Temple's bound with a proved gap for a 15-site piece of the square lattice in the Hubbard model

The sites, with one orbital each, lie on a square grid:

 1   2
 3   4   5   6
     7       8   9  10
    11  12  13  14  15

The 18 nearest-neighbour bonds are 1–2, 3–4–5–6, 8–9–10, 11–12–13–14–15, 1–3, 2–4, 4–7, 6–8, 7–11, 8–13, 9–14 and 10–15. The Hamiltonian is H = −t Σ hᵢⱼ + U Σ nᵢ↑nᵢ↓, where hᵢⱼ = Σσ (c†ᵢσ cⱼσ + h.c.) hops along a bond. Here t = 1 and U = 2, so energies are in units of t.

With four electrons and total spin 0, this finite lattice model has 4,200 multiplets, with energies E₀ ≤ E₁ ≤ …. We bound E₀ from both sides, using only products of the Hamiltonian with vectors.

Bounds are rounded outwards: lower ones (including Temple's ρ) down, and upper ones (the mean energies) up. Differences and percentages come from the printed numbers.

Temple's inequality says that a state with mean energy m and variance σ² gives E₀ ≥ m − σ²/(ρ − m), provided that m < ρ ≤ E₁. It follows from ⟨(H − E₀)(H − ρ)⟩ ≥ 0. A Ritz value for E₁ is an upper bound, so it can't serve as ρ. But the repulsion is positive, so no level Eⱼ falls as U grows, and at U = 0 all are known. The one-electron levels are ±2.5805, ±2.3443, ±1.5777, ±1.4142, ±1.0510, ±0.4507, ±0.2212 and 0. Listing their occupations from the lowest up, the free singlets begin:

level | occupations | energy
E₀ | 22 | −9.8496
E₁ | 211 | −9.0830
E₂ | 2101 | −8.9195
E₃ | 121 | −8.8468
E₄ | 1201 | −8.6833
E₅ | 21001 | −8.5563

So ρ = −9.083 is valid at U = 2. The trial states are Lanczos vectors grown from the free ground singlet, which has Σ⟨nᵢ↑nᵢ↓⟩ = 0.0117 + 2×0.0226 + 0.1193 + 0.0092 + 0.0026 + 0.0098 + 0.0279 + 0.0428 + 0.0078 + 0.0010 + 0.0016 + 0.0286 + 0.0436 + 0.0079 = 0.3590, and so m ≈ −9.8496 + 2×0.3590. The tridiagonal matrix begins with −9.13, −1.86, −1.68, 3.52, 0.76 on its diagonal and 1.08, 2.76, 4.27, 5.95 beside it. Lehmann's bound is Temple's for the vector of the same Krylov space that makes it highest. Widths are shares of the 0.193 that m gains in all.

Lanczos steps | m ≥ E₀ | σ² | ρ − m | Temple | width | Lehmann | width
0 | −9.13162 | 1.17 | 0.04862 | −33.2 | 12471% | −33.2 | 12471%
1 | −9.288 | 0.158 | 0.205 | −10.06 | 400% | −9.98 | 359%
2 | −9.312 | 0.0648 | 0.229 | −9.60 | 149% | −9.51 | 103%
3 | −9.318 | 0.0224 | 0.235 | −9.414 | 50% | −9.382 | 33%
4 | −9.3223 | 0.00998 | 0.2393 | −9.365 | 22% | −9.347 | 13%
6 | −9.3240 | 0.00187 | 0.2410 | −9.3318 | 4.0% | −9.3281 | 2.1%
8 | −9.32458 | 0.000818 | 0.24158 | −9.3280 | 1.8% | −9.3259 | 0.68%
10 | −9.324756 | 0.000169 | 0.241756 | −9.32546 | 0.36% | −9.32508 | 0.17%
12 | −9.324792 | 0.000037 | 0.241792 | −9.32495 | 0.082% | −9.324867 | 0.039%
15 | −9.324803 | 0.0000054 | 0.241803 | −9.324826 | 0.012% | −9.324813 | 0.0052%

Taking E₀ ≈ −9.324803, after two steps the upper bound is off by 0.013 and Temple's by 0.28. The inequality allows the admixed states to sit at ρ, 0.242 above E₀, while their typical excitation energy σ²/(m − E₀) is 0.0648/0.013 ≈ 5.0. The numerical E₁ ≈ −8.695 in place of ρ would narrow Temple's last bracket by a factor of 2.60. Temple's last bound is −9.324826, and Lehmann's best gives −9.324813 ≤ E₀ ≤ −9.324803. This singlet is nondegenerate, with the next at least 0.241803 higher.